LiH³⁺ along a magnetic field of 4.7e7 T

Nuclei of charges 3 and 1 are fixed on the z axis at −0.2 and 0.2, at distances r₁ and r₂ from the electron. In atomic units the nonrelativistic electron has H = ½(p + A)² − 100 − 3/r₁ − 1/r₂, with A = 100(−y, x, 0), so B = 200, and the lowest Landau level is at 0. In the 3D continuum, enclose E, the lowest level with L_z = 0.

Bounds, including those on constants and percentages, are rounded outwards (lower ones down, upper ones up), as are the least and greatest depths. Gaps and percentages come from the printed numbers.

A share 0.36 of p²/2 holds the united charge's level n = 1 at −8/0.36, and lowers the Landau level by 100(1 − √0.64) ≈ 20.0, so E ≥ −42.3.

The Landau level n costs 200n. Let Vₙ(z) be the attraction's element between levels 0 and n. A unit charge at the origin has V₀ = 10·g, with ζ = 10·|z| and g = √π exp(ζ²) erfc ζ. That peaks at √(100π) ≤ 17.8, where (Vₙ/V₀)² = 1/4, 9/64 and 25/256 for n = 1, 2, 3, and falls as 1/|z| − 0.005/|z|³. On n ≥ 1, a computed matrix norm gives 1/r ≤ 1.61n√B, so the attraction uses at most 4·1.61/√200 ≤ 0.46 of those levels' cost. Completing the square on them puts E between the lowest levels of the 1D wells V₀ (of all the nuclei) and
  W = V₀ + Y/0.54,  Y = Σ Vₙχₙ over all n ≥ 1.
Freezing z gives χₙ = Vₙ/(200n), and Schur's test allows the smoothed χₙ = (200n + ½p_z²)⁻¹Vₙ. The table's Y is summed from unrounded Vₙ.
z | axial attraction | V₀ | V₁ | V₂ | frozen Y | smoothed Y
−0.2 | ∞ | 55.6 | 26.7 | 20 | 6.2 | 3.2
0 | 20.0 | 18.1 | 1.48 | 0.29 | 0.011 | 0.018
0.2 | ∞ | 25.0 | 9.06 | 6.7 | 0.71 | 0.37
0.225 | 47.1 | 20.5 | 5.35 | 3.2 | 0.19 | 0.15
0.25 | 26.7 | 17.4 | 3.33 | 1.7 | 0.065 | 0.069
0.3 | 16.0 | 13.5 | 1.48 | 0.50 | 0.012 | 0.016
0.4 | 10.0 | 9.46 | 0.435 | 0.075 | 9.6e-4 | 0.0014
0.7 | 5.33 | 5.28 | 0.0557 | 0.0022 | 1.6e-5 | 1.7e-5
2.2 | 1.75 | 1.75 | 0.00170 | 5.1e-6 | 1.4e-8 | 1.5e-8

The nodes of u″ = −q²u, q² = 2(depth + ε), count the levels below ε. Take ε = −29.4 with the frozen W's greatest depth in each step, and ε = −19.4 with V₀'s least. Start from u′/u = 5.51 and 6.23, for the depths 14.2 and 0 further left, and carry q and u′/u unrounded.
z | greatest | q | final u′/u | least | q | final u′/u
−0.42 to −0.34 | 20 | 4.34i | 4.89 | 14.1 | 3.26i | 4.75
−0.34 to −0.29 | 26.6 | 2.37i | 4.16 | 19.8 | 0.894 | 3.80
−0.29 to −0.26 | 33.1 | 2.72 | 3.50 | 26.2 | 3.69 | 3.04
−0.26 to −0.24 | 39.5 | 4.49 | 2.89 | 32.2 | 5.06 | 2.38
−0.24 to −0.22 | 49.2 | 6.29 | 1.98 | 37.8 | 6.07 | 1.57
−0.22 to −0.2 | 67.2 | 8.69 | 0.433 | 45.3 | 7.20 | 0.511
−0.2 to −0.18 | 67.2 | 8.69 | −1.09 | 45.5 | 7.22 | −0.535
−0.18 to −0.16 | 49.5 | 6.34 | −1.94 | 38.3 | 6.15 | −1.31
−0.16 to −0.13 | 40 | 4.60 | −2.74 | 30.8 | 4.77 | −2.08
−0.13 to −0.1 | 31.5 | 2.05 | −3.12 | 25.8 | 3.58 | −2.63
−0.1 to −0.05 | 26.2 | 2.53i | −3.31 | 20.8 | 1.67 | −3.19
−0.05 to 0.06 | 21 | 4.10i | −2.40 | 16.8 | 2.28i | −4.01
0.06 to 0.2 | 26.4 | 2.45i | −2.36 | 16.8 | 2.28i | −7.24
Beyond 0.2 the depths 26.4 and 0 add a node if u′/u < −2.45 and −6.23. With 0 and 1 nodes, −29.4 ≤ E ≤ −19.4.

With fine steps, and χ₁ to χ_N smoothed and used in the trial f(z)(|0⟩ + Σχₙ|n⟩):
N | lower | upper | gap/binding | seconds
0 | −24.5 | −23.1 | 5.9% | 0.4
1 | −24.25 | −23.49 | 3.2% | 0.4
3 | −24.18 | −23.59 | 2.5% | 0.4
10 | −24.16 | −23.63 | 2.2% | 0.4
40 | −24.15 | −23.63 | 2.2% | 0.4
Relative gaps use the electron's binding energy at the best upper bound, 23.63, or about 640 eV. The adiabatic approximation, which keeps V₀ alone, has its level between −23.18 and −23.17. So the fine steps account for a gap of at most 0.043%, and that approximation misses between 1.9% and 4.2% of the binding. The binding energy is overstated 1.79 times by the shared kinetic energy.

The adiabatic state has ⟨V₀⟩ ≈ 28.3, ⟨z⟩ ≈ −0.17 and √⟨z²⟩ ≈ 0.240 (uncertified), and rms distance from the axis √(2/200) ≈ 0.100.

At spacing R the nuclei repel with 3/R:
R | E from | to | total from | to
0.1 | −29.5 | −28.6 | 0.5 | 1.4
0.2 | −27.2 | −26.5 | −12.2 | −11.5
0.3 | −25.4 | −24.8 | −15.4 | −14.8
0.4 | −24.2 | −23.6 | −16.7 | −16.1
0.6 | −23.0 | −22.4 | −18.0 | −17.4
0.8 | −22.4 | −21.8 | −18.7 | −18.0
1.6 | −21.8 | −21.2 | −20.0 | −19.3
These points don't bracket a minimum. A lone Li²⁺ with L_z = 0 has its lowest level between −21.0 and −20.5, below every total here.